Raising a lower bound with T1 and T2 operators, a few at a time: 6 electrons in 5 orbitals of isodiazene with its N1–N2 bond stretched to 2.65 Å

Isodiazene (H₂N₂, SMILES [NH2+]=[N-], with its heavy atoms numbered from the left), with its N1–N2 bond stretched from 1.19 to 2.65 Å. It lies in the yz plane. We keep 6 electrons in 5 atom-centred combinations of RHF/6-31G* orbitals, and freeze the other 10. They are 1 = p(N1→N2), 2 = p(N2→N1), 3 = px(N1), 4 = py(N2), 5 = px(N2).

Let a_p and b_p remove an up and a down electron from orbital p, and E_pq = a_p†a_q + b_p†b_q. Then H = Σ h_pq E_pq + ½ Σ (pq|rs) (E_pq E_rs − δ_qr E_ps) is defined by these rounded integrals, with h_pq = h_qp and (pq|rs) = (qp|rs) = (rs|pq). Any others are set to zero. That can drop small repulsion integrals, apart from their mean field, which we add to h. With that and the rounding, this H is only a model of the active space. Energies are in millihartree.
h11 = −2335, h22 = −2328, h33 = −2219, h44 = −2252, h55 = −2268, h12 = 9, h35 = 5
(11|11) = 619, (11|22) = 253, (11|33) = 570, (11|44) = 203, (11|55) = 204, (22|22) = 624, (22|33) = 236, (22|44) = 594, (22|55) = 602, (33|33) = 649, (33|44) = 191, (33|55) = 192, (44|44) = 707, (44|55) = 645, (55|55) = 728
(12|12) = 14, (13|13) = 30, (23|23) = 6, (24|24) = 33, (25|25) = 34, (45|45) = 36
(11|12) = −15, (11|35) = −2, (22|12) = −37, (22|35) = −4, (33|12) = −15, (33|35) = −3, (44|12) = −36, (44|35) = −5, (55|12) = −37, (55|35) = −6
(13|23) = −2, (14|24) = −2, (15|25) = −3

E₀ is the lowest energy of this finite-basis H for 6 electrons with total spin 0. ⟨H⟩ is linear in the moments γ_pq = ⟨E_pq⟩ and Γ(pq|rs) = ⟨E_pq E_rs⟩ − δ_qr γ_ps, the spin-free one- and two-electron reduced density matrices (RDMs). As H is real, we can take the state to be real, with γ_pq = γ_qp and Γ(pq|rs) = Γ(rs|pq) = Γ(qp|sr). Minimizing ⟨H⟩ over all values of the moments that meet a chosen set of necessary conditions is a semidefinite program, and gives a lower bound (the variational 2-RDM method, or bootstrap).

Our operators are the excitations E_pq, the triplet excitations M_pq = √6 b_p†a_q, the singlet pairs S_pq = b_q a_p + b_p a_q, the triplet pairs T_pq = √6 a_q a_p, the hole pairs S† and T†, and c_p = √2 a_p and c†. The square roots only clear fractions. Averaging a state over all directions of its spin leaves γ and Γ unchanged, so we always do so, for trial states too. Then γ and Γ determine the averages of our operators' products, through ⟨a_p†a_q⟩ = γ_pq/2, ⟨a_p†b_r†b_s a_q⟩ = [2Γ(pq|rs) + Γ(ps|rq)]/6 and ⟨a_p†a_r†a_s a_q⟩ = [Γ(pq|rs) − Γ(ps|rq)]/6, and the same with a and b exchanged.

The N-representability conditions that we impose are:
- Sum rules, two for the number of electrons and one for the total spin: Σ γ_pp = 6, Σ_r Γ(pq|rr) = 5γ_pq and Σ_r Γ(pr|rq) = −γ_pq.
- The square O†O has ⟨O†O⟩ ≥ 0 for every real combination O of the operators in a chosen basis, so that their moment matrix ⟨A†B⟩ is positive semidefinite. It has a block for each type of operator, and the constant 1 counts as type E. Complete blocks give the P (S, T), Q (S†, T†) and G (E, M) conditions.

For a cubic operator O, the three-body terms cancel in the anticommutator {O†, O} = O†O + OO†, which we take as its square. So ⟨{O†, O}⟩ ≥ 0 is one more condition on the same moments (Erdahl). Cubic operators in the basis get blocks of their own, with entries ⟨{A†, B}⟩. The blocks Ec and Ma hold the products E_pq c_r (spin 1/2) and M_pq a_r (spin 3/2), and if complete they give the T2 condition. Sc and Ta hold S_pq c_r (spin 1/2) and T_pq a_r (spin 3/2), and give T1. Not all are independent, as S_pq c_r + S_qr c_p + S_rp c_q = 0. As in the T2′ condition, block Ec can also take linear operators L′ and L″, through ⟨(O + L′)†(O + L′) + (O + L″)(O + L″)†⟩ ≥ 0. We still write this as ⟨{O†, O}⟩, counting L′ and L″ among O's terms and marking them, as in c1′ and c1″.

This H is small enough to diagonalize, so we do that first. To make a trial state, we take the main kets of the exact lowest state, and optimize and round their amplitudes. This trial state, which we don't normalize, gives an upper bound. In its kets, pq creates the singlet pair a_p†b_q† + a_q†b_p†, and pp creates a_p†b_p†.
ψ = 500|11 24 35⟩ + 216|11 23 45⟩ − 154|14 22 35⟩ − 68|13 22 45⟩ − 38|14 22 33⟩ + 27|11 24 33⟩ + 19|11 24 55⟩ − 4|14 22 55⟩
Its energy is U ≈ −8289.662. The orbitals hold 1.91, 1.09, 1.00, 1.00 and 1.00 electrons. By the gap we mean U minus the lower bound, and by a gain or loss a rise or fall of the lower bound. We also use E₀ to judge our progress and decide when to stop.

We start with every linear and quadratic operator in the basis. The bound is then −8291.033.

At each step we look for single operators or small groups that would rule out the current minimizer, and shortlist them, mainly by cheap estimates that use ψ. We try each candidate by solving again, and keep the one that raises the bound most per operator. Those that we show or work through are picked afterwards: the winner, and a sample that favours large gains and violations. Choices are made before rounding, and ties or very near ties are broken arbitrarily. Gains, losses and computed bounds follow from the rounded gaps, so a very small gain or loss shows as zero. Moments, matrix entries, weights and other diagnostics are each rounded from unrounded values, so they can disagree in the last digits, or show as zero when small. Numbers are computed in floating point unless they are called proved. Proved bounds are rounded outwards, and the windows between them come from the printed numbers. By the minimizer we mean the optimal moments, taken near their analytic centre if they aren't unique.

The dual solution is a certificate: it writes ⟨H⟩ as the bound plus nonnegative terms, such as weighted squares. A term's slack is its value in ψ, so the slacks add up to the gap and show where the bound, or ψ, falls short. In a tight certificate, an operator's square can therefore have a large weight only if the operator nearly annihilates ψ. A certificate's split into squares isn't unique, so squares that we quote in different places can come from different splits. If a square averages to −v at the minimizer, forcing it up to zero should raise the bound by about kv²/2, where k is its stiffness. A new operator often gains more than that, since it allows other squares too. One extra solve gives the stiffness of every square: 1/k = gᵀ(∇²Φ)⁻¹g, where g is the gradient of that average with respect to the independent moments, and Φ = −μ Σ log det is the interior-point solver's barrier, summed over the blocks and scalar inequalities, at the central path's point with μ = gap/200.

Step 1. The gap is 1.371. We try 22 candidates, and show 8.
Terms with most slack, taking at most one from each block: the square of M22 + M12 + 0.73 M44 − 0.65 M35 + … with weight 3.3 has 0.41; the square of E33 + 0.81 E11 − 0.29 E12 − 2.6 + … with weight 353 has 0.27; the square of S23† − 0.77 S15† − 0.11 S25† + … with weight 9.2 has 0.17.
add | lowest eigenvector of the enlarged matrix | eigenvalue −v | eigenvector's square in ψ | k | kv²/2 | gain
M22a4 | M22a4 | −0.17 | 0.67 | 1.2 | 0.017 | 0.010
M22a4, M33a4 | 0.9 M22a4 − 0.3 M33a4 | −0.48 | 0.17 | 1.7 | 0.20 | 0.146
M33a4, M54a5 | 0.8 M33a4 − 0.6 M54a5 | −0.26 | 0.089 | 7.6 | 0.26 | 0.298
M34a5 | M34a5 | −0.12 | 0.018 | 26 | 0.19 | 0.225
M53a5 | M53a5 | −0.043 | 0.74 | 0.71 | 0.001 | 0.000
S23c5, S25c3 | 0.9 S23c5 − 0.5 S25c3 | −0.60 | 0.42 | 0.90 | 0.16 | 0.181
S23c5, S35c2 | S23c5 + 0.3 S35c2 | −0.31 | 0.13 | 4.7 | 0.23 | 0.181
S25c3, S35c2 | 0.8 S25c3 + 0.5 S35c2 | −0.23 | 0.15 | 6.4 | 0.17 | 0.181
We keep M34a5, which takes two electrons from py(N2) and px(N2) and puts one into px(N1).

Step 2. The gap is 1.146. We try 24 candidates, and show 10.
(a) The minimizer has Γ(24|42) = 0.67 (0.48 in ψ; coefficient 33 in ⟨H⟩, counting every term with this moment) and Γ(22|22) = 0.25 (0.18 in ψ). For A = M22a4 and B = M33a4,
⟨{A†, A}⟩ = 3γ22 − 3Γ(22|22) − Γ(22|44) − 2Γ(24|42) = 0.09
⟨{A†, B}⟩ = −Γ(22|33) − 2Γ(23|32) = 0.85, ⟨{B†, B}⟩ = 3γ33 − 3Γ(33|33) − Γ(33|44) − 2Γ(34|43) = 1.83
So O = A − 0.4B has ⟨{O†, O}⟩ = −0.30, against 0.17 in ψ.
Adding M22a4 and M33a4 would give the enlarged matrix the lowest eigenvalue −0.30, whose eigenvector's square has stiffness 3.4, which suggests a gain of 0.15. They gain 0.180, and separately they gain 0.016 and 0.059.
(b) The minimizer has Γ(35|44) = 0.290 (0.11 in ψ; coefficient −10 in ⟨H⟩), γ33 = 1.01, γ35 = 0.141, γ44 = 1.005, γ55 = 1.00, Γ(33|44) = 1.02, Γ(44|44) = 0.034 and Γ(44|55) = 1.01. For O = S44c3 − S44c5,
⟨{O†, O}⟩ = [8 − 4γ33 − 8γ44 + 4Γ(33|44) + 4Γ(44|44)] + [8 − 8γ44 − 4γ55 + 4Γ(44|44) + 4Γ(44|55)] − 2[4Γ(35|44) − 4γ35] = 0.14 + 0.14 − 1.19 = −0.91, against 0 in ψ.
Adding S44c3 and S44c5 would give eigenvalue −0.46 and stiffness 0.64, so we expect 0.068. They gain 0.050, though neither helps alone.
(c) The minimizer has Γ(35|53) = 0.88 (0.62 in ψ; coefficient 0 in ⟨H⟩). For A = M33a4 and B = M54a5,
⟨{A†, A}⟩ = 3γ33 − 3Γ(33|33) − Γ(33|44) − 2Γ(34|43) = 1.83
⟨{A†, B}⟩ = Γ(33|55) + 2Γ(35|53) = 2.76, ⟨{B†, B}⟩ = 3γ55 − Γ(44|55) − 2Γ(45|54) − 3Γ(55|55) = 3.76
So O = A − 0.7B has ⟨{O†, O}⟩ = −0.19, against 0.070 in ψ.
Adding M33a4 and M54a5 would give eigenvalue −0.17 and stiffness 19, so we expect 0.27. They gain 0.267, and separately they gain 0.059 and 0.013.
Gains from other candidates: E32c5 and E35c2 → 0.071; M11a4 → 0.059; M11a4 and M33a4 → 0.184; M12a4 → 0.091; M12a4 and M33a4 → 0.220; M22a5 and M33a5 → 0.103; M43a4 and M53a5 → 0.083.
We keep M33a4 and M54a5. To see why M33a4 and M54a5 go together, note that M33a4|11 24 35⟩ = M54a5|11 24 35⟩ and M33a4|11 23 45⟩ = −M54a5|11 24 35⟩. In ψ, |11 24 35⟩ and |11 23 45⟩ have amplitudes 500 and 216, so they cancel in M33a4 − 0.57 M54a5. Its square averages to less than 0.001 in ψ, against 1.3 for M33a4 alone. The new certificate has M54a5 in the square of M33a4 − 0.6 M54a5 + 0.2 M34a5, with weight 2.2.

Step 3. The gap is 0.879. We try 22 candidates, and show 12.
Terms with most slack: the square of M12 + 0.76 M22 + 0.45 M44 + 0.4 M33 + … with weight 8.8 has 0.20; the square of S15† − 0.97 S23† + 0.55 S13† + 0.16 S25† with weight 6.4 has 0.15.
(a) The minimizer has Γ(22|35) = 0.032 (0.14 in ψ; coefficient −8 in ⟨H⟩), Γ(33|35) = 0.129 (0.07 in ψ; coefficient −6 in ⟨H⟩), γ22 = 1.074, Γ(22|33) = 1.09, Γ(22|55) = 1.08, Γ(23|32) = −0.96, Γ(23|52) = −0.053, Γ(33|33) = 0.03 and Γ(33|55) = 1.00. For O = E23c3 − 0.7 E23c5,
⟨{O†, O}⟩ = [γ22 − Γ(22|33) + Γ(33|33)] + 0.49[2γ22 − Γ(22|55) + 2Γ(23|32) + Γ(33|55)] − 1.4[Γ(33|35) − Γ(22|35) − Γ(23|52)] = 0.014 + 0.073 − 0.210 = −0.123, against 0.057 in ψ.
Adding E23c3 and E23c5 would give eigenvalue −0.083 and stiffness 57, so we expect 0.20. They gain 0.176, though neither helps alone.
(b) The minimizer has Γ(35|44) = 0.27 (0.11 in ψ; coefficient −10 in ⟨H⟩) and Γ(33|35) = 0.13 (0.07 in ψ; coefficient −6 in ⟨H⟩). For A = M33a4, B = M53a4 and C = M54a5,
⟨{A†, A}⟩ = 3γ33 − 3Γ(33|33) − Γ(33|44) − 2Γ(34|43) = 1.45
⟨{A†, B}⟩ = 3γ35 − 3Γ(33|35) − Γ(34|45) − 2Γ(35|44) = −0.29, ⟨{B†, B}⟩ = 3γ55 + Γ(33|44) − 2Γ(33|55) − Γ(34|43) − Γ(35|53) − 2Γ(44|55) − Γ(45|54) = 0.11
⟨{A†, C}⟩ = Γ(33|55) + 2Γ(35|53) = 2.38, ⟨{B†, C}⟩ = Γ(34|45) − Γ(35|44) + 3Γ(35|55) = −0.24, ⟨{C†, C}⟩ = 3γ55 − Γ(44|55) − 2Γ(45|54) − 3Γ(55|55) = 3.90
So O = A + 0.8B − 0.5C has ⟨{O†, O}⟩ = −0.16, against 0.023 in ψ.
Adding M53a4 would give eigenvalue −0.085 and stiffness 15, so we expect 0.054. It gains 0.105.
Gains from other candidates: E22c3, E53c3 and E55c3 → 0.061; E54c2 → 0.001; M12a4 → 0.106; M33a5 and M44a5 → 0.039; M43a5 → 0.002; S22c3, S33c5 and S55c3 → 0.040; S33c5 and S55c3 → 0.034; S45c2 → 0.005; S45c3 and S55c4 → 0.047; S55c4 → 0.002.
We keep M12a4, which takes two electrons from p(N2→N1) and py(N2) and puts one into p(N1→N2). Note that (M34a5)†|14 22 33⟩ = (M12a4)†|11 23 45⟩. These kets have amplitudes −38 and 216 in ψ, so they cancel in the adjoint of M34a5 + 0.18 M12a4. Its square averages to 0.012 in ψ, against 0.018 for M34a5 alone. The new certificate has M12a4 in the square of M34a5 + 0.24 M12a4 + 0.04 M54a5 + …, with weight 7.8.

Step 4. The gap is 0.773. We try 22 candidates, and show 8.
Slack in each block or other part of the certificate, leaving out any that rounds to zero: E 0.20, M 0.12, S 0.06, S† 0.15, T† 0.05, Ma 0.19.
The minimizer has Γ(33|35) = 0.123 (0.07 in ψ; coefficient −6 in ⟨H⟩), Γ(35|55) = 0.086 (0.04 in ψ; coefficient −12 in ⟨H⟩), γ33 = 1.014, γ35 = 0.152, γ55 = 0.999, Γ(33|33) = 0.029, Γ(33|55) = 1.003 and Γ(55|55) = 0.020. For O = S33c5 + S55c3,
⟨{O†, O}⟩ = [8 − 8γ33 − 4γ55 + 4Γ(33|33) + 4Γ(33|55)] + [8 − 4γ33 − 8γ55 + 4Γ(33|55) + 4Γ(55|55)] + 2[4γ35 − 4Γ(33|35) − 4Γ(35|55)] = 0.02 + 0.04 − 0.46 = −0.40, against 0 in ψ.
Adding S33c5 and S55c3 would give eigenvalue −0.20 and stiffness 2.8, so we expect 0.056. They gain 0.047, though neither helps alone.
Other candidates:
add | eigenvector | −v | in ψ | k | kv²/2 | gain
E23c3, E23c5 | 0.9 E23c3 − 0.5 E23c5 | −0.068 | 0.033 | 81 | 0.19 | 0.184
M13a4, M23a4, M24a5 | 0.7 M23a4 + 0.6 M24a5 − 0.3 M13a4 | −0.19 | 0.068 | 2.5 | 0.045 | 0.048
M53a4 | 0.7 M33a4 + 0.6 M53a4 − 0.4 M54a5 + 0.03 M12a4 + … | −0.059 | 0.0061 | 23 | 0.040 | 0.082
S23c4, S25c4, S45c2 | 0.9 S45c2 − 0.4 S23c4 − 0.1 S25c4 | −0.12 | 0.039 | 6.9 | 0.050 | 0.037
S44c3, S44c5 | 0.8 S44c5 − 0.7 S44c3 | −0.12 | 0 | 0.93 | 0.007 | 0.008
S45c2 | S45c2 | −0.026 | 0.027 | 7.9 | 0.003 | 0.005
S45c3, S55c4 | 0.7 S55c4 + 0.7 S45c3 | −0.23 | 0.030 | 2.8 | 0.074 | 0.054
We keep E23c3 and E23c5. The new certificate has E23c5 in the square of E23c3 − 0.29 E23c5, with weight 6.2, and its cross terms with E23c5 supply −3.6 of the coefficient −6 of Γ(33|35) in ⟨H⟩.

Step 5. The gap is 0.589. We try 39 candidates, and show 9.
(a) The minimizer has Γ(35|55) = 0.105 (0.04 in ψ; coefficient −12 in ⟨H⟩), Γ(33|35) = 0.111 (0.07 in ψ; coefficient −6 in ⟨H⟩), γ33 = 1.014, γ35 = 0.149, γ55 = 1.002, Γ(33|33) = 0.03, Γ(33|55) = 1.005 and Γ(55|55) = 0.02. For O = S33c5 + S55c3,
⟨{O†, O}⟩ = [8 − 8γ33 − 4γ55 + 4Γ(33|33) + 4Γ(33|55)] + [8 − 4γ33 − 8γ55 + 4Γ(33|55) + 4Γ(55|55)] + 2[4γ35 − 4Γ(33|35) − 4Γ(35|55)] = 0.02 + 0.03 − 0.54 = −0.49, against 0 in ψ.
Adding S33c5 and S55c3 would give eigenvalue −0.24 and stiffness 3.3, so we expect 0.10. They gain 0.053, though neither helps alone.
(b) The minimizer has Γ(33|33) = 0.030 (0.010 in ψ) and Γ(33|44) = 1.022 (1.004 in ψ). For A = M33a4, B = M43a5 and C = M54a5,
⟨{A†, A}⟩ = 3γ33 − 3Γ(33|33) − Γ(33|44) − 2Γ(34|43) = 1.339
⟨{A†, B}⟩ = −3Γ(34|54) = 0.043, ⟨{B†, B}⟩ = 3γ44 − 2Γ(33|44) + Γ(33|55) − Γ(34|43) − Γ(35|53) − 2Γ(44|55) − Γ(45|54) = 0.007
⟨{A†, C}⟩ = Γ(33|55) + 2Γ(35|53) = 2.275, ⟨{B†, C}⟩ = −3Γ(34|54) = 0.043, ⟨{C†, C}⟩ = 3γ55 − Γ(44|55) − 2Γ(45|54) − 3Γ(55|55) = 3.864
So O = A − 0.9B − 0.6C has ⟨{O†, O}⟩ = −0.025, against 0.0043 in ψ.
Adding M43a5 would give eigenvalue −0.013 and stiffness 8.5, so we expect 0.001. It gains 0.002.
(c) The minimizer has Γ(33|35) = 0.11 (0.07 in ψ; coefficient −6 in ⟨H⟩) and Γ(23|52) = −0.078 (−0.061 in ψ; coefficient 0 in ⟨H⟩). For A = E23c3, B = E23c5 and C = E13c5,
⟨{A†, A}⟩ = γ22 − Γ(22|33) + Γ(33|33) = 0.012
⟨{A†, B}⟩ = −Γ(22|35) − Γ(23|52) + Γ(33|35) = 0.043, ⟨{B†, B}⟩ = 2γ22 − Γ(22|55) + 2Γ(23|32) + Γ(33|55) = 0.148
⟨{A†, C}⟩ = −Γ(12|35) − Γ(15|32) = −0.010, ⟨{B†, C}⟩ = 2γ12 − Γ(12|55) + 2Γ(13|32) = 0.263, ⟨{C†, C}⟩ = 2γ11 − Γ(11|55) + 2Γ(13|31) + Γ(33|55) = 0.89
So O = A − 0.5B + 0.2C has ⟨{O†, O}⟩ = −0.015, against 0.0092 in ψ.
Adding E13c5 would give eigenvalue −0.012 and stiffness 1100, so we expect 0.079. It gains 0.055.
Gains from other candidates: E13c3 → 0.006; E15c5 → 0.015; E43c5, E45c3 and E45c5 → 0.038; M22a4 → 0.007; S45c2 → 0.000; S45c3 and S55c4 → 0.045.
We keep E13c5, which takes two electrons from px(N1) and px(N2) and puts one into p(N1→N2).

Step 6. The gap is 0.534. We try 39 candidates, and show 7.
(a) The minimizer has Γ(34|45) = −0.18 (−0.07 in ψ; coefficient 0 in ⟨H⟩) and γ35 = 0.15 (0.11 in ψ; coefficient 10 in ⟨H⟩). For A = M33a4, B = M53a4 and C = M54a5,
⟨{A†, A}⟩ = 3γ33 − 3Γ(33|33) − Γ(33|44) − 2Γ(34|43) = 1.329
⟨{A†, B}⟩ = 3γ35 − 3Γ(33|35) − Γ(34|45) − 2Γ(35|44) = 0.085, ⟨{B†, B}⟩ = 3γ55 + Γ(33|44) − 2Γ(33|55) − Γ(34|43) − Γ(35|53) − 2Γ(44|55) − Γ(45|54) = 0.05
⟨{A†, C}⟩ = Γ(33|55) + 2Γ(35|53) = 2.260, ⟨{B†, C}⟩ = Γ(34|45) − Γ(35|44) + 3Γ(35|55) = 0.056, ⟨{C†, C}⟩ = 3γ55 − Γ(44|55) − 2Γ(45|54) − 3Γ(55|55) = 3.84
So O = A − 0.7B − 0.6C has ⟨{O†, O}⟩ = −0.048, against 0.010 in ψ.
Adding M53a4 would give eigenvalue −0.029 and stiffness 36, so we expect 0.015. It gains 0.048.
(b) The minimizer has Γ(34|45) = −0.18 (−0.07 in ψ; coefficient 0 in ⟨H⟩) and Γ(35|55) = 0.11 (0.04 in ψ; coefficient −12 in ⟨H⟩). For A = E45c3, B = E45c5 and C = E43c5,
⟨{A†, A}⟩ = 2γ44 − Γ(33|44) + Γ(33|55) + 2Γ(45|54) = 0.07
⟨{A†, B}⟩ = −Γ(34|45) − Γ(35|44) + Γ(35|55) = 0.18, ⟨{B†, B}⟩ = γ44 − Γ(44|55) + Γ(55|55) = 0.03
⟨{A†, C}⟩ = −γ44 − Γ(34|43) + Γ(35|53) − Γ(45|54) = 0.28, ⟨{B†, C}⟩ = Γ(34|45) + Γ(35|55) = −0.06, ⟨{C†, C}⟩ = 2γ44 + Γ(33|55) + 2Γ(34|43) − Γ(44|55) = 2.61
So O = A − B − 0.1C has ⟨{O†, O}⟩ = −0.30, against 0.005 in ψ.
Adding E43c5, E45c3 and E45c5 would give eigenvalue −0.16 and stiffness 7.4, so we expect 0.095. They gain 0.049, though none of them helps alone.
(c) The minimizer has Γ(34|45) = −0.18 (−0.07 in ψ; coefficient 0 in ⟨H⟩) and Γ(35|55) = 0.11 (0.04 in ψ; coefficient −12 in ⟨H⟩). For A = S45c3 and B = S55c4,
⟨{A†, A}⟩ = 4 − 2γ33 − 2γ44 − 2γ55 + Γ(33|44) + Γ(33|55) + 2Γ(44|55) + 2Γ(45|54) = 0.07
⟨{A†, B}⟩ = 2γ35 + 2Γ(34|45) − 2Γ(35|55) = −0.28, ⟨{B†, B}⟩ = 8 − 4γ44 − 8γ55 + 4Γ(44|55) + 4Γ(55|55) = 0.08
So O = A + B has ⟨{O†, O}⟩ = −0.41, against 0.059 in ψ.
Adding S45c3 and S55c4 would give eigenvalue −0.21 and stiffness 3.7, so we expect 0.082. They gain 0.042, though neither helps alone.
Gains from other candidates: E15c5 → 0.017; E25c5 → 0.039; M43a5 → 0.003; S33c5 and S55c3 → 0.062.
We keep M53a4, which takes two electrons from px(N1) and py(N2) and puts one into px(N2).

Step 7. The gap is 0.486. We try 40 candidates, and show 9.
Slack by part: E 0.109, M 0.084, S 0.040, S† 0.059, T† 0.046, Ec 0.038, Ma 0.110.
(a) The minimizer has Γ(33|44) = 1.026 (1.004 in ψ) and Γ(33|35) = 0.11 (0.07 in ψ; coefficient −6 in ⟨H⟩). For A = M34a5, B = M22a4, C = M33a4 and D = M12a4,
⟨{A†, A}⟩ = 3γ33 − 2Γ(33|44) − 2Γ(33|55) − Γ(34|43) − Γ(35|53) + Γ(44|55) − Γ(45|54) = 0.0191
⟨{A†, B}⟩ = Γ(22|35) + 2Γ(23|52) = −0.0025, ⟨{B†, B}⟩ = 3γ22 − 3Γ(22|22) − Γ(22|44) − 2Γ(24|42) = 0.569
⟨{A†, C}⟩ = 3Γ(33|35) + Γ(34|45) − Γ(35|44) = 0.0471, ⟨{B†, C}⟩ = −Γ(22|33) − 2Γ(23|32) = 0.839, ⟨{C†, C}⟩ = 3γ33 − 3Γ(33|33) − Γ(33|44) − 2Γ(34|43) = 1.392
⟨{A†, D}⟩ = Γ(12|53) + 2Γ(13|52) = −0.0760, ⟨{B†, D}⟩ = 3γ12 − 3Γ(12|22) − 2Γ(12|44) − Γ(14|42) = −0.078, ⟨{C†, D}⟩ = −Γ(12|33) − 2Γ(13|32) = −0.268, ⟨{D†, D}⟩ = 3γ11 − 2Γ(11|22) − 2Γ(11|44) − Γ(12|21) − Γ(14|41) + Γ(22|44) − Γ(24|42) = 0.334
So O = A + 0.27B − 0.17C + 0.16D has ⟨{O†, O}⟩ = −0.0015, against 0.016 in ψ.
Adding M22a4 would give eigenvalue −0.0033 and stiffness 1800, so we expect 0.010. It gains 0.020.
(b) The minimizer has Γ(35|55) = 0.079 (0.04 in ψ; coefficient −12 in ⟨H⟩), Γ(33|35) = 0.109 (0.07 in ψ; coefficient −6 in ⟨H⟩), γ33 = 1.013 (1.004 in ψ), γ35 = 0.150, γ55 = 0.997, Γ(33|33) = 0.029, Γ(33|55) = 0.998 and Γ(55|55) = 0.025. For O = S33c5 + 0.8 S55c3,
⟨{O†, O}⟩ = [8 − 8γ33 − 4γ55 + 4Γ(33|33) + 4Γ(33|55)] + 0.64[8 − 4γ33 − 8γ55 + 4Γ(33|55) + 4Γ(55|55)] + 1.6[4γ35 − 4Γ(33|35) − 4Γ(35|55)] = 0.02 + 0.04 − 0.24 = −0.18, against 0 in ψ.
Adding S33c5 and S55c3 would give eigenvalue −0.12 and stiffness 4.8, so we expect 0.035. They gain 0.048, though neither helps alone.
Gains from other candidates: E25c3 → 0.030; E25c5 → 0.011; E53c2 → 0.002; M11a4 → 0.020; M43a5 → 0.011; S34c5, S45c3 and S55c4 → 0.071; S45c3 and S55c4 → 0.035.
We keep E25c3, which takes two electrons from px(N1) and px(N2) and puts one into p(N2→N1).

Step 8. The gap is 0.456. We try 38 candidates, and show 6.
Terms with most slack: the square of E33 + 0.96 E11 − 0.3 E12 − 2.89 + … with weight 315 has 0.10; the square of M34a5 + 0.22 M12a4 − 0.14 M53a4 + 0.06 M33a4 + … with weight 7.4 has 0.09.
add | eigenvector | −v | in ψ | k | kv²/2 | gain
E52c3 | 0.9 E23c3 − 0.4 E23c5 + 0.1 E13c5 + 0.015 E52c3 + … | −0.00056 | 0.0027 | 7300 | 0.001 | 0.003
E53c2 | 0.9 E23c3 − 0.4 E23c5 + 0.1 E13c5 − 0.013 E53c2 + … | −0.00059 | 0.0027 | 3000 | 0.001 | 0.002
M11a4 | 0.9 M34a5 − 0.3 M11a4 − 0.2 M53a4 + 0.1 M33a4 + … | −0.0042 | 0.0081 | 1400 | 0.012 | 0.022
M21a4 | 0.8 M34a5 + 0.4 M33a4 − 0.2 M53a4 + 0.06 M21a4 + … | −0.0013 | 0.0064 | 5700 | 0.005 | 0.008
M22a4 | 0.9 M34a5 + 0.3 M22a4 − 0.2 M53a4 − 0.2 M54a5 + … | −0.0036 | 0.0090 | 1900 | 0.012 | 0.022
S33c5, S55c3 | 0.8 S33c5 + 0.6 S55c3 | −0.10 | 0 | 5.1 | 0.026 | 0.037
We keep M11a4, which takes two electrons from p(N1→N2) and py(N2) and puts one into p(N1→N2).

Step 9. The gap is 0.434. We try 38 candidates, and show 7.
(a) The minimizer has Γ(35|55) = 0.08 (0.04 in ψ; coefficient −12 in ⟨H⟩) and Γ(34|45) = −0.14 (−0.07 in ψ; coefficient 0 in ⟨H⟩). For A = M53a5, B = M43a4, C = M33a5 and D = M22a5,
⟨{A†, A}⟩ = 3γ55 − Γ(33|55) − 2Γ(35|53) − 3Γ(55|55) = 0.64
⟨{A†, B}⟩ = −Γ(44|55) − 2Γ(45|54) = 0.95, ⟨{B†, B}⟩ = 3γ44 − Γ(33|44) − 2Γ(34|43) − 3Γ(44|44) = 1.20
⟨{A†, C}⟩ = 3γ35 − 3Γ(33|35) − 3Γ(35|55) = −0.12, ⟨{B†, C}⟩ = −2Γ(34|45) − Γ(35|44) = 0.15, ⟨{C†, C}⟩ = 3γ33 − 3Γ(33|33) − Γ(33|55) − 2Γ(35|53) = 0.70
⟨{A†, D}⟩ = −Γ(22|35) − 2Γ(23|52) = 0.00, ⟨{B†, D}⟩ = 0, ⟨{C†, D}⟩ = −Γ(22|33) − 2Γ(23|32) = 0.84, ⟨{D†, D}⟩ = 3γ22 − 3Γ(22|22) − Γ(22|55) − 2Γ(25|52) = 1.09
So O = A − 0.8B + 0.7C − 0.5D has ⟨{O†, O}⟩ = −0.42, against 0.029 in ψ.
Adding M22a5, M33a5, M43a4 and M53a5 would give eigenvalue −0.17 and stiffness 5.5, so we expect 0.079. They gain 0.110.
(b) The minimizer has Γ(22|44) = 1.05 (1.09 in ψ) and Γ(22|55) = 1.060 (1.082 in ψ). For A = S45c2,
⟨{A†, A}⟩ = 4 − 2γ22 − 2γ44 − 2γ55 + Γ(22|44) + Γ(22|55) + 2Γ(44|55) + 2Γ(45|54) = −0.029
So O = A has ⟨{O†, O}⟩ = −0.029, against 0.027 in ψ.
Adding S45c2 would give eigenvalue −0.029 and stiffness 21, so we expect 0.009. It gains 0.010.
Gains from other candidates: M33a5, M43a4 and M53a5 → 0.052; M43a5 → 0.015; S23c4, S25c4 and S45c2 → 0.050; S24c5 and S25c4 → 0.026; S33c5 and S55c3 → 0.038.
We keep M22a5, M33a5, M43a4 and M53a5.

Step 10. The gap is 0.324. We try 48 candidates, and show 7.
(a) The minimizer has Γ(34|54) = 0.05 (0.00 in ψ; coefficient 0 in ⟨H⟩) and Γ(33|44) = 1.024 (1.004 in ψ). For A = M43a5, B = M33a4 and C = M54a5,
⟨{A†, A}⟩ = 3γ44 − 2Γ(33|44) + Γ(33|55) − Γ(34|43) − Γ(35|53) − 2Γ(44|55) − Γ(45|54) = 0.00
⟨{A†, B}⟩ = −3Γ(34|54) = −0.155, ⟨{B†, B}⟩ = 3γ33 − 3Γ(33|33) − Γ(33|44) − 2Γ(34|43) = 1.32
⟨{A†, C}⟩ = −3Γ(34|54) = −0.16, ⟨{B†, C}⟩ = Γ(33|55) + 2Γ(35|53) = 2.25, ⟨{C†, C}⟩ = 3γ55 − Γ(44|55) − 2Γ(45|54) − 3Γ(55|55) = 3.87
So O = A + 0.7B − 0.4C has ⟨{O†, O}⟩ = −0.083, against less than 0.0001 in ψ.
Adding M43a5 would give eigenvalue −0.061 and stiffness 5.8, so we expect 0.011. It gains 0.013.
(b) The minimizer has Γ(34|54) = 0.052 (0.00 in ψ; coefficient 0 in ⟨H⟩), γ33 = 1.01, γ44 = 1.01, Γ(33|33) = 0.02, Γ(33|44) = 1.024 and Γ(44|44) = 0.03. For O = E34c4 − 0.7 E33c5 + 0.7 E44c5,
⟨{O†, O}⟩ = [γ33 − Γ(33|44) + Γ(44|44)] + 0.49[2γ33 + 2Γ(33|33)] + 0.49[2γ44 + 2Γ(44|44)] − 4.2Γ(34|54) − 1.96Γ(33|44) = 0.016 + 1.009 + 1.019 − 0.218 − 2.007 = −0.181, against 0.006 in ψ.
Adding E33c5, E34c4 and E44c5 would give eigenvalue −0.085 and stiffness 2.2, so we expect 0.008. They gain 0.006, though none of them helps alone.
Gains from other candidates: E24c4 → 0.008; M12a5 → 0.007; S23c5 and S44c2 → 0.005; S33c5 and S44c3 → 0.008; S44c5 and S55c3 → 0.006.
We keep M43a5, which takes two electrons from px(N1) and px(N2) and puts one into py(N2). The new certificate has M43a5 in the square of M43a5 + 0.77 M34a5 − 0.26 M53a4 + 0.25 M33a4 + …, with weight 0.93.

Step 11. The gap is 0.311. We try 30 candidates, and show 6.
Terms with most slack: the square of E33 + 0.98 E11 − 0.28 E12 − 2.96 + … with weight 320 has 0.07; the square of M34a5 − 0.4 M53a4 − 0.34 M11a4 + 0.16 M33a4 + … with weight 7.1 has 0.05; the square of T15† − 0.87 T13† − 0.38 T23† + 0.26 T25† with weight 8.3 has 0.05.
Gains from some candidates: E11c2, E25c5 and E55c2 → 0.002; E13c3 → 0.002; M12a5 → 0.007; M21a4 → 0.006; M44a5 → 0.003; S33c5 and S55c3 → 0.002.
A larger group can help where its members can't. So when progress is slow, we may also add many of a block's operators at once, and repeatedly drop those that the certificate needs least. Of the groups along the way that are small enough for one step (never over 14) and keep over 15% of the gain that the pruning starts with, we take the one that gains most per operator. Blocks that are hardly violated or lack fewer than four operators are left out. A dash means that the operators added gain too little to be worth pruning, or that pruning left no such group. In block Ec the pruning starts from only 64 of the missing operators.
block | lowest eigenvalue if complete | missing operators | gain from all | group left by pruning | its gain | per operator
Ec | −0.028 | 131 | 0.283 | E11c2, E22c2, E24c4, E25c5, E31c5, E32c5, E44c2, E55c2, c2′ | 0.096 | 0.011
Ma | −0.047 | 39 | 0.191 | M12a3, M12a5, M13a4, M14a5, M21a5, M23a4, M24a5, M32a4, M41a5, M42a5, M44a5, M51a4, M52a4 | 0.144 | 0.011
Sc | −0.063 | 50 | 0.159 | S11c2, S15c3, S22c1, S33c1, S33c2, S35c1, S35c2, S44c1, S55c1 | 0.077 | 0.0086
We keep M12a3, M12a5, M13a4, M14a5, M21a5, M23a4, M24a5, M32a4, M41a5, M42a5, M44a5, M51a4 and M52a4.

Step 12. The gap is 0.167. We try 21 candidates, and show 6.
Slack by part: E 0.066, M 0.007, S 0.007, S† 0.029, T† 0.019, Ma 0.039.
add | eigenvector | −v | in ψ | k | kv²/2 | gain
M11a3 | 0.6 M33a5 + 0.6 M44a5 + 0.5 M22a5 − 0.04 M11a3 + … | −0.00020 | 0.00040 | 210000 | 0.004 | 0.004
M11a3, M21a3 | 0.6 M11a3 + 0.4 M43a4 − 0.4 M53a5 + 0.3 M22a5 + … | −0.0033 | 0.0032 | 1800 | 0.010 | 0.021
M11a3, M21a3, M51a2 | 0.6 M11a3 + 0.4 M43a4 − 0.4 M53a5 + 0.3 M22a5 + … | −0.0038 | 0.0036 | 1700 | 0.012 | 0.026
M31a4 | 0.6 M32a4 − 0.5 M52a4 − 0.4 M24a5 − 0.2 M31a4 + … | −0.0073 | 0.00028 | 250 | 0.007 | 0.009
M41a3 | 0.6 M24a5 − 0.5 M42a5 + 0.5 M52a4 − 0.022 M41a3 + … | −0.00027 | 0.00084 | 84000 | 0.003 | 0.003
S22c3, S33c5, S55c3 | 0.9 S33c5 + 0.5 S55c3 + 0.08 S22c3 | −0.0019 | 0.0023 | 120 | <0.001 | 0.000
We keep M11a3 and M21a3. Note that M11a3|14 22 35⟩ = M21a3|11 24 35⟩. These kets have amplitudes −154 and 500 in ψ, so they cancel in M11a3 + 0.31 M21a3. Its square averages to 0.19 in ψ, against 0.35 for M11a3 alone. The new certificate has M21a3 in the square of M11a3 + 0.52 M22a5 + 0.44 M43a4 + 0.34 M21a3 + …, with weight 6.9, and its cross terms with M21a3 supply 14 of the coefficient 18 of γ12 in ⟨H⟩.

Step 13. The gap is 0.146. We try 12 candidates, and show 5.
add | eigenvector | −v | in ψ | k | kv²/2 | gain
M21a4 | 0.6 M34a5 − 0.5 M11a4 − 0.5 M53a4 − 0.08 M21a4 + … | −0.00030 | 0.00086 | 19000 | 0.001 | 0.001
M31a4 | 0.6 M32a4 − 0.5 M24a5 − 0.4 M52a4 − 0.2 M31a4 + … | −0.0069 | 0.00021 | 220 | 0.005 | 0.007
M41a2 | 0.8 M43a5 + 0.5 M33a4 − 0.3 M54a5 − 0.023 M41a2 + … | −0.00018 | 0.00042 | 11000 | <0.001 | 0.000
M41a3 | 0.6 M24a5 + 0.5 M52a4 − 0.5 M42a5 − 0.016 M41a3 + … | −0.00016 | 0.00081 | 100000 | 0.001 | 0.002
M51a2 | 0.7 M11a3 + 0.4 M22a5 + 0.3 M43a4 + 0.03 M51a2 + … | −0.00054 | 0.0021 | 23000 | 0.003 | 0.005
We keep M31a4, which takes two electrons from p(N1→N2) and py(N2) and puts one into px(N1).

Step 14. The gap is 0.139. We try 10 candidates, and show 6.
add | eigenvector | −v | in ψ | k | kv²/2 | gain
M21a4 | 0.6 M34a5 − 0.5 M11a4 − 0.5 M53a4 − 0.07 M21a4 + … | −0.00024 | 0.00061 | 22000 | 0.001 | 0.001
M31a2 | 0.5 M22a5 + 0.5 M44a5 + 0.5 M33a5 − 0.01 M31a2 + … | −0.00012 | 0.00089 | 84000 | 0.001 | 0.001
M41a3 | 0.6 M24a5 + 0.6 M52a4 − 0.5 M42a5 − 0.014 M41a3 + … | −0.00012 | 0.00010 | 83000 | 0.001 | 0.001
M41a3, M42a3 | 0.6 M42a3 + 0.5 M32a4 + 0.5 M23a4 + 0.2 M24a5 + … | −0.0019 | 0.00035 | 570 | 0.001 | 0.002
M42a3 | 0.7 M32a4 − 0.4 M52a4 + 0.3 M42a5 + 0.06 M42a3 + … | −0.00016 | 0.00048 | 1100 | <0.001 | 0.001
M51a2 | 0.7 M11a3 + 0.3 M22a5 + 0.3 M43a4 + 0.03 M51a2 + … | −0.00083 | 0.0023 | 18000 | 0.006 | 0.008
We keep M51a2, which takes two electrons from p(N1→N2) and p(N2→N1) and puts one into px(N2).

With 32 operators added, the bound is −8289.793 and the gap is 0.131. We stop here, after trying two more steps and undoing them, because they gain little per operator. The first one's best candidate, M21a4, would gain only 0.002. Adding many operators at once and pruning them gives no better small group.

To judge what completing one block would gain, we can add up kv²/2 over the negative eigenvectors that it would have at the last minimizer:
block | lowest eigenvalue | Σ kv²/2 | gain
Ec | −0.0040 | 0.034 | 0.103
Ma | −0.0018 | 0.010 | 0.011
Sc | −0.0032 | 0.005 | 0.015
Ta | 0 | 0 | 0.000
Completing every cubic block would leave a gap of 0.028.

Call an orbital full if it holds over 1.5 electrons in ψ, empty if under 0.5, and otherwise half-full. This is what the bound loses when a whole class of operators is taken out of the basis, leaving aside the constant and any linear operators:
block | takes electrons from | puts them into | operators | loss
Ec | half-full, half-full | full | 1 | 0.000
Ec | half-full, half-full | half-full | 3 | 0.000
Ma | full, half-full | full | 2 | 0.068
Ma | half-full, half-full | full | 5 | 0.182
Ma | full, half-full | half-full | 6 | 0.163
Ma | half-full, half-full | half-full | 15 | 1.231

The sum-of-squares certificate for the conditions that we chose, rounded to rational numbers and verified in exact arithmetic, proves E₀ ≥ −8289.793. These are some of its main squares:
weight | operator | slack
350 | E11 + 0.98 E33 + 0.25 E21 − 3 + … | 0.051
3.7 | M12 + 0.72 M22 + 0.41 M33 + 0.41 M44 + … | 0.002
6.9 | M11a3 + 0.57 M22a5 + 0.43 M43a4 + 0.4 M44a5 + … | 0.024
5.4 | M34a5 − 0.79 M53a4 − 0.52 M11a4 + 0.21 M43a5 + … | 0.009
4.2 | M24a5 + 0.91 M52a4 − 0.81 M42a5 − 0.3 M14a5 + … | 0.0001
1.5 | M33a4 + 0.87 M43a5 − 0.58 M54a5 + 0.03 M11a4 + … | 0.001
Note that (M24a5)†|14 22 35⟩ = −(M14a5)†|11 24 35⟩. These kets have amplitudes −154 and 500 in ψ, so they cancel in the adjoint of M24a5 − 0.31 M14a5. Its square averages to 0.0063 in ψ, against 0.18 for M24a5 alone.

With the trial state, we have proved −8289.793 ≤ E₀ ≤ −8289.661, a window of 0.132. Our earlier diagonalization gave E₀ ≈ −8289.678, so the lower bound is off by 0.115 and the upper by 0.017.